A ring of 16 squares around 1/2 of a flux quantum

· A B C D
E F ○ G H
I J K L M
N O P · ·

A flux f = 1/2 threads the hole ○, and the lettered unit squares are field-free, with Neumann walls. Bound the lowest eigenvalue λ₁ of the continuum magnetic Laplacian.

Bounds, including those on the difference between two levels, are rounded outwards (lower ones down, upper ones up). Gaps and that difference come from the printed bounds.

For an upper bound, let ψ have constant modulus, and let its phase change only across the strips from the hole to the outside: B of length 1; EF, GH and KP of length 2. They add like resistors, to Σ1/length = 5/2, so λ₁ ≤ π²/(16×5/2) ≤ 0.247.

From below, split ψ into its means on the squares and a remainder, which costs at least π². That gives 1/λ₁ ≤ 1/a + 1/π², where a is the lowest level of the squares' graph Laplacian, with the phase π on JK and OP. Less 0.0677, that matrix has these Gaussian pivots:

square | neighbours | diagonal | pivot
A | B F | 1.9323 | 1.932
B | A C | 1.9323 | 1.415
C | B D G | 2.9323 | 2.225
D | C H | 1.9323 | 1.483
E | F I | 1.9323 | 1.932
F | A E J | 2.9323 | 1.630
G | C H L | 2.9323 | 2.319
H | D G M | 2.9323 | 1.502
I | E J N | 2.9323 | 2.245
J | F I K O | 3.9323 | 2.511
K | J L P | 2.9323 | 2.534
L | G K M | 2.9323 | 1.926
M | H L | 1.9323 | 0.286
N | I O | 1.9323 | 1.321
O | J N P | 2.9323 | 1.240
P | K O | 1.9323 | 0.00061

All 16 are positive, so a > 0.0677 and λ₁ ≥ 0.0672. On Crouzeix–Raviart triangles of diameter h:

h | edges | Liu's bound | linear Ritz | gap/Ritz | time
1 | 107 | 0.0766 | 0.0999 | 23% | 10 ms
1/2 | 406 | 0.0822 | 0.0916 | 10% | 30 ms
1/4 | 1580 | 0.0847 | 0.0885 | 4.3% | 50 ms
1/8 | 6232 | 0.0858 | 0.0874 | 1.8% | 0.2 s

Given Liu's bound on a higher level, Lehmann–Goerisch with quartic elements encloses two.

f | graph bound | given | λ₁ | λ₂ | strips' bound
1/16 | 0.00141 | λ₃ ≥ 0.671 | 0.001824 to 0.001825 | 0.2899 to 0.2900 | π²/2560 ≤ 0.00386
1/8 | 0.00565 | λ₃ ≥ 0.686 | 0.007262 to 0.007263 | 0.2759 to 0.2760 | π²/640 ≤ 0.0155
1/4 | 0.0221 | λ₃ ≥ 0.734 | 0.02842 to 0.02843 | 0.2303 to 0.2305 | π²/160 ≤ 0.0617
3/8 | 0.0472 | λ₃ ≥ 0.786 | 0.06074 to 0.06075 | 0.1775 to 0.1776 | 9π²/640 ≤ 0.139
7/16 | 0.0604 | λ₃ ≥ 0.803 | 0.07772 to 0.07773 | 0.1548 to 0.1549 | 49π²/2560 ≤ 0.189
1/2 | 0.0672 | λ₃ ≥ 0.81 | 0.08656 to 0.08657 | 0.1440 to 0.1441 | π²/40 ≤ 0.247

At f = 1/2 they avoid crossing by 0.0574 to 0.0576, and the lower quartic state has these probabilities, in percent and uncertified:

   ·  1.9  0.2  1.8  3.5
 7.4  5.4    ○  4.1  4.7
 9.5  8.9  8.5  6.7  6.0
10.9 10.5 10.0    ·    ·